Lower bounds from smaller clusters, for charges (+1, −1, −1, −1, +2) of masses (10, 5, 2, 2, 1) in a plane

Five point charges move in a continuous plane, with H = Σ pᵢ²/2mᵢ + Σᵢ<ⱼ qᵢqⱼ/rᵢⱼ and ħ = 1. Particles 1 to 5 have charges +1, −1, −1, −1, +2 and masses 10, 5, 2, 2, 1. E is the bottom of the spectrum, at zero total momentum, with identical particles symmetric in space. Labels such as 12 name groups of particles. Bound E by splitting H.

Bounds are rounded outwards (lower ones down, upper ones up). Gaps, and percentages of them, come from the printed numbers.

If H is split into pieces, E is at least the sum of their ground energies. An attraction −g/r with kinetic energy νk²/2, where the momentum k is conjugate to the separation, has the ground energy −2g²/ν. An isolated pair has ν = 1/mᵢ + 1/mⱼ:
attracting pairs | g | ν | energy alone
12 | 1 | 0.3 | −20/3
13, 14 | 1 | 0.6 | −10/3
25 | 2 | 1.2 | −20/3
35, 45 | 2 | 1.5 | −16/3

Drop the repulsions (15, 23, 24, 34) and divide each particle's kinetic energy equally among its attractions. Rounded down, the pairs get ν₁₂ = 2/15; ν₁₃ = ν₁₄ = 0.2833; ν₂₅ = 13/30; ν₃₅ = ν₄₅ = 7/12, so E ≥ −2[1/(2/15) + 2 × 1/0.2833 + 4/(13/30) + 2 × 4/(7/12)] ≥ −75.010. Better, particle 1 gives 0.66 to 12, 0.17 to 13 and 0.17 to 14; 2 gives 0.95 to 12 and 0.05 to 25; 3 gives 0.48 to 13 and 0.52 to 35; 4 gives 0.48 to 14 and 0.52 to 45; 5 gives 0.5 to 25, 0.25 to 35 and 0.25 to 45. Then ν₁₂ = 0.256; ν₁₃ = ν₁₄ = 0.257; ν₂₅ = ν₃₅ = ν₄₅ = 0.51, and E ≥ −2[1/0.256 + 2 × 1/0.257 + 3 × 4/0.51] ≥ −70.436.

At zero total momentum p₁ can be eliminated, and any combination Σcₙpₙ with cⱼ − cᵢ = 1 (and c₁ = 0) is conjugate to the separation of i and j. A semidefinite program picks
k₁₂ = p₂ + 0.325p₃ + 0.325p₄ + 0.522p₅, ν₁₂ = 0.243
k₁₃ = 0.155p₂ + p₃ + 0.186p₄ + 0.325p₅, ν₁₃ = 0.353
k₁₄ = 0.155p₂ + 0.186p₃ + p₄ + 0.325p₅, ν₁₄ = 0.353
k₂₅ = −0.208p₂ + 0.156p₃ + 0.156p₄ + 0.792p₅, ν₂₅ = 0.738
k₃₅ = 0.064p₂ − 0.462p₃ + 0.095p₄ + 0.538p₅, ν₃₅ = 0.855
k₄₅ = 0.064p₂ + 0.095p₃ − 0.462p₄ + 0.538p₅, ν₄₅ = 0.855
To three decimals, Σνk² is 0.299p₂² + 0.599p₃² + 0.599p₄² + 1.099p₅² + 0.2p₂·p₃ + 0.2p₂·p₄ + 0.199p₂·p₅ + 0.2p₃·p₄ + 0.199p₃·p₅ + 0.199p₄·p₅, and twice the kinetic energy is 0.3p₂² + 0.6p₃² + 0.6p₄² + 1.1p₅² + 0.2p₂·p₃ + 0.2p₂·p₄ + 0.2p₂·p₅ + 0.2p₃·p₄ + 0.2p₃·p₅ + 0.2p₄·p₅. Unrounded, the latter minus the former is positive semidefinite. So E ≥ −2[1/0.243 + 2 × 1/0.353 + 4/0.738 + 2 × 4/0.855] ≥ −49.116.

A triple can also keep part of a repulsion. Each takes a positive part of the kinetic form, which fixes its three ν (rounded here, with their shares of the isolated values; the rest of each is spent in triples that lack that pair). Its energy is at least inf (hφ)/φ for its Hamiltonian h and any φ > 0 (Barta). Here log φ is a polynomial of 255 terms in compactified distances, and Bernstein expansions verify the infimum. With optimized shares:
123 (and likewise 124): potential −0.22/r₁₂ − 0.36/r₁₃ + 0.34/r₂₃, with ν₁₂ = 0.06268 (21%), ν₁₃ = 0.14956 (25%), ν₂₃ = 0.05223 (7.5%). Its pair 13 alone would have −1.733, and the triple is above −1.7666.
134: potential −0.17/r₁₃ − 0.17/r₁₄ + 0.23/r₃₄, with ν₁₃ = 0.07242 (12%), ν₁₄ = 0.07242 (12%), ν₃₄ = 0.01455 (1.5%). Its pair 13 alone would have −0.7981, and the triple is above −0.8082.
125: potential −0.56/r₁₂ − 0.96/r₂₅ + 0.9/r₁₅, with ν₁₂ = 0.1604 (53%), ν₂₅ = 0.4153 (35%), ν₁₅ = 0.1244 (11%). Its pair 25 alone would have −4.438, and the triple is above −4.5127.
135 (and likewise 145): potential −0.47/r₁₃ − 0.64/r₃₅ + 0.55/r₁₅, with ν₁₃ = 0.2647 (44%), ν₃₅ = 0.4045 (27%), ν₁₅ = 0.0388 (3.5%). Its pair 35 alone would have −2.025, and the triple is above −2.5641, by a smaller φ of 71 terms.
235 (and likewise 245): potential −0.52/r₂₅ − 0.72/r₃₅ + 0.66/r₂₃, with ν₂₅ = 0.2824 (24%), ν₃₅ = 0.4398 (29%), ν₂₃ = 0.0461 (6.6%). Its pair 35 alone would have −2.357, and the triple is above −2.6040.
345: potential −0.64/r₃₅ − 0.64/r₄₅ + 0.77/r₃₄, with ν₃₅ = 0.3614 (24%), ν₄₅ = 0.3614 (24%), ν₃₄ = 0.0589 (5.9%). Its pair 35 alone would have −2.267, and the triple is above −2.4894.
So E ≥ −2 × 1.7666 − 0.8082 − 4.5127 − 2 × 2.5641 − 2 × 2.6040 − 2.4894 ≥ −21.680.

From above, 300 correlated Gaussians give E ≤ −15.600, in ball arithmetic. Relative to that energy:
pieces | E ≥ | gap | seconds
pairs, equal shares | −75.010 | 381% | –
pairs, tuned shares | −70.436 | 352% | –
pairs, mixed momenta | −49.116 | 215% | 0.04
triples | −21.680 | 39% | 390
Thus −21.680 ≤ E ≤ −15.600, from the row for triples. Triples close 82% of the gap that pairs leave.

The rest is uncertified. The triples' own trial energies add up to −20.969, so up to about 12% of their gap comes from bounding them, and the rest from the splitting. With the repulsions dropped, the best triples would give about −46.8. In the Gaussian state the repulsion is 6.46 (15), 6.50 (23, 24) and 2.91 (34), or 47% of the pairs' gap of 33.516. Each triple's mean in that state exceeds its bound. The last column is the loss, relative to |E|, of the best splitting without that triple and its copies.
triple | mean | excess, over all copies | loss without it
123 (×2) | −1.4299 | 0.6734 | 5.2%
134 | −0.3553 | 0.4529 | under 0.5%
125 | −3.8805 | 0.6322 | 10%
135 (×2) | −1.6641 | 1.8000 | 19%
235 (×2) | −1.6874 | 1.8332 | 22%
345 | −1.8018 | 0.6876 | 7.2%

The relaxations' optimal ⟨1/r⟩, beside the Gaussian state's:
pairs | coupling | pairs' optimum | triples' optimum | Gaussians
12 | −1 | 16.5 | 9.7 | 11.0
13, 14 | −1 | 11.3 | 6.1 | 4.07
15 | +2 | dropped | 2.6 | 3.23
23, 24 | +1 | dropped | 2.5 | 3.25
25 | −2 | 10.8 | 6.0 | 4.46
34 | +1 | dropped | 2.0 | 2.91
35, 45 | −2 | 9.36 | 5.1 | 4.75